Casimir bounds for Fe₁₃ as a 13-site fragment of the triangular lattice

All 13 sites are Fe³⁺ (s = 5/2). H = Σ J Sᵢ·Sⱼ over 24 bonds (model values, cm⁻¹):
J = 20 on 1–3, 1–4, 2–3, 2–6, 3–4, 3–6, 3–7, 4–5, 4–7, 4–8, 5–8, 6–7, 6–9, 6–10, 7–8, 7–10, 7–11, 8–11, 8–12, 9–10, 10–11, 10–13, 11–12, 11–13
Bound E₀, the lowest of its 1.3×10¹⁰ energies, by splitting H into solvable pieces.

Bounds are rounded outwards (lower ones down, upper ones up). Gaps, the slack and its shares come from the printed numbers.

If H is a sum of pieces, E₀ is at least the sum of their lowest eigenvalues. S(A) sums the spins on the sites A, so S(A)² = Σ s(s+1) + 2Σ Sᵢ·Sⱼ. Two such spins of sizes a and b, coupled to c (written a ⊗ b → c), have S(A)·S(B) = [c(c+1) − a(a+1) − b(b+1)]/2. Images are under the 12 symmetries generated by (2 5)(3 4)(6 8)(9 12)(10 11) and (1 2)(4 6)(5 9)(8 10)(12 13).

Minimizing each bond, E₀ ≥ −24×20×(5/2)×(5/2 + 1) = −4200. That would need S₇·S(3,4,6,8,10,11) = −6×8.75 = −52.5, below its minimum −40.

A star is a site with some of its neighbours. A linear program shares the couplings among stars:
  10 S₃·S(1,2,4,7) ≥ −10×(5/2)×(10 + 1) = −275 [12 images]
Pairs in several pieces get their full J: 2×10 = 20 on 1–3, 3–4, 3–7 (and pairs equivalent by symmetry). So E₀ ≥ −12×275 = −3300. No weights do better: ⟨Sᵢ·Sⱼ⟩ = −7.5 on 1–3, 1–4, 2–3, 2–6, 4–5, 5–8, 6–9, 8–12, 9–10, 10–13, 11–12, 11–13; −6.25 on 3–4, 3–6, 3–7, 4–7, 4–8, 6–7, 6–10, 7–8, 7–10, 7–11, 8–11, 10–11 obeys all such inequalities at this energy. But it makes S(1,3,4)² = 26.25 + 2×(−2×7.5 − 6.25) = −16.25, below its minimum 0.75.

Adding triangles:
  20 S₇·S(3,4,6,8,10,11) ≥ −20×(5/2)×(15 + 1) = −800
  10 S(1,3,4)² ≥ 10×(1/2)×(3/2) = 7.5; likewise S(2,3,6)², S(4,5,8)², S(6,9,10)², S(8,11,12)² and S(10,11,13)²
Subtract the squares' s(s+1) terms, 180×8.75 = 1575. So E₀ ≥ −800 + 6×7.5 − 1575 = −2330. Bicliques such as S(1,7)·S(3,4) gain nothing.

S(A)², S(B)² and S(A)·S(B) commute, so mixed pieces are solvable too, bonded or not:
  14.3 S₇·S(3,4,6,8,10,11) + 1.65 S(3,4,6,8,10,11)² is least at 5/2 ⊗ 10 → 15/2: 14.3×(−27.5) + 1.65×110 = −211.75
  2.35 S₃·S(1,2,4,6,7) + 0.45 S(1,2,4,6,7)² is least at 5/2 ⊗ 13/2 → 4: 2.35×(−18.75) + 0.45×48.75 = −22.125 [6 images]
  −1.75 S₃·S(7,8,10,11) + 0.55 S(7,8,10,11)² is least at 5/2 ⊗ 3 → 11/2: −1.75×7.5 + 0.55×12 = −6.525 [6 images]
  −0.9 S(3,11)·S(4,5,8) + 0.05 S(3,11)² + 1.5 S(4,5,8)² is least at 4 ⊗ 1/2 → 9/2: −0.9×2 + 0.05×20 + 1.5×0.75 = 0.325 [6 images]
  13.75 S₁·S(3,4) + 4.3 S(3,4)² is least at 5/2 ⊗ 3 → 1/2: 13.75×(−10) + 4.3×12 = −85.9 [6 images]
  −0.9 S₁·S₂ ≥ −0.9×(5/2)×(5/2) = −5.625; likewise S₁·S₅, S₂·S₉, S₅·S₁₂, S₉·S₁₃ and S₁₂·S₁₃
  −1.8 S₁·S₇ ≥ −1.8×(5/2)×(5/2) = −11.25; likewise S₂·S₇, S₅·S₇, S₇·S₉, S₇·S₁₂ and S₇·S₁₃
Pairs in several pieces get their full J: 0.9 − 0.9 = 0 on 1–2, 1–6; 13.75 + 3 + 2.35 + 0.9 = 20 on 1–3; 2×0.9 − 1.8 = 0 on 1–7; 8.6 + 3.3 + 3 + 2×2.35 + 2×1.1 − 2×0.9 = 20 on 3–4; 14.3 + 2.35 + 3×1.1 + 2×0.9 − 1.75 = 20 on 3–7; 3.3 + 1.1 + 0.9 − 2×0.9 − 2×1.75 = 0 on 3–8; 3.3 + 2×0.1 − 2×1.75 = 0 on 3–11 (and pairs equivalent by symmetry). Subtract the squares' s(s+1) terms, 115.8×8.75 = 1013.25. So E₀ ≥ −211.75 − 6×22.125 − 6×6.525 + 6×0.325 − 6×85.9 − 6×5.625 − 6×11.25 − 1013.25 = −2011.6.

Any state's mean energy bounds E₀ from above. A collinear state with 3, 4, 6, 8, 10, 11 down frustrates 3–4, 3–6, 4–8, 6–10, 8–11, 10–11 and gives −18×125 + 6×125 = −1500. In a coupled state Sᵢ acts as gᵢS(A) (projection theorem), with g = 1 at first. Joining A to B adds the energy K times the product S(A)·S(B), where K = Σ J gᵢgⱼ over the bonds between them:
  Align S(1,2,5,9,12,13) to 15: g = 1/6.
  Align S(3,8,10) to 15/2: g = 1/3.
  Align S(4,6,11) to 15/2: g = 1/3.
  S(3,8,10) with S(4,6,11), 15/2 ⊗ 15/2 → 11: product (132 − 63.75 − 63.75)/2 = 2.25, K = 6×20×(1/3)×(1/3) = 40/3, energy 30; g scales by 1/2 and 1/2.
  S(3,4,6,8,10,11) with S₇, 11 ⊗ 5/2 → 17/2: product (80.75 − 132 − 8.75)/2 = −30, K = 6×20×(1/6) = 20, energy −600; g scales by (132 − 30)/80.75 = 24/19 and −5/19.
  S(1,2,5,9,12,13) with S(3,4,6,7,8,10,11), 15 ⊗ 17/2 → 13/2: product (48.75 − 240 − 80.75)/2 = −136, K = 12×20×(1/6)×(4/19) = 160/19, energy −21760/19.
So E₀ ≤ 30 − 600 − 21760/19 = −32590/19, with S = 13/2.

method | certified E₀ | relative gap to −1831.7
24 bonds | ≥ −4200.0 | 129%
+ 219 stars | ≥ −3300.0 | 80%
+ 12 triangles | ≥ −2330.0 | 27%
+ 12 bicliques | ≥ −2330.0 | 27%
37 pieces as above | ≥ −2011.6 | 9.8%
best mixed pieces found on pairs, ≤ 6 connected sites, stars or bicliques (<0.1 s) | ≥ −1996.9 | 9.0%
SDP, ⟨O†O⟩ ≥ 0 for O linear in the spins (11 moments, <0.1 s) | ≥ −2231.3 | 22%
SDP, O quadratic (308 moments, 0.3 s) | ≥ −1864.3 | 1.8%
collinear | ≤ −1500.0 | 18%
coupled | ≤ −1715.2 | 6.4%
matrix-product state (80 multiplets kept, S = 11/2, 7 s) | ≤ −1831.7 | 0

Uncertified ⟨Sᵢ·Sⱼ⟩, averaged over images, in the matrix-product state (coupled state in brackets): −5.71 (−4.77) on 1–3, 1.17 (0.25) on 3–4, −5.01 (−5.00) on 3–7. The last split's slack, −1831.7 + 2011.6 = 179.9, divides among its pieces by how far their means in that state (from unrounded correlations) exceed their minima:
piece | mean | minimum | share with images
13.75 S₁·S(3,4) + 4.3 S(3,4)² | −71.8 | −85.9 | 47%
−1.75 S₃·S(7,8,10,11) + 0.55 S(7,8,10,11)² | −0.6 | −6.525 | 20%
−0.9 S(3,11)·S(4,5,8) + 0.05 S(3,11)² + 1.5 S(4,5,8)² | 5.6 | 0.325 | 18%
2.35 S₃·S(1,2,4,6,7) + 0.45 S(1,2,4,6,7)² | −19.8 | −22.125 | 8%
14.3 S₇·S(3,4,6,8,10,11) + 1.65 S(3,4,6,8,10,11)² | −205.7 | −211.75 | 3%
−1.8 S₁·S₇ | −10.48 | −11.25 | 3%
−0.9 S₁·S₂ | −5.06 | −5.625 | 2%
Rounding makes the shares total 101%.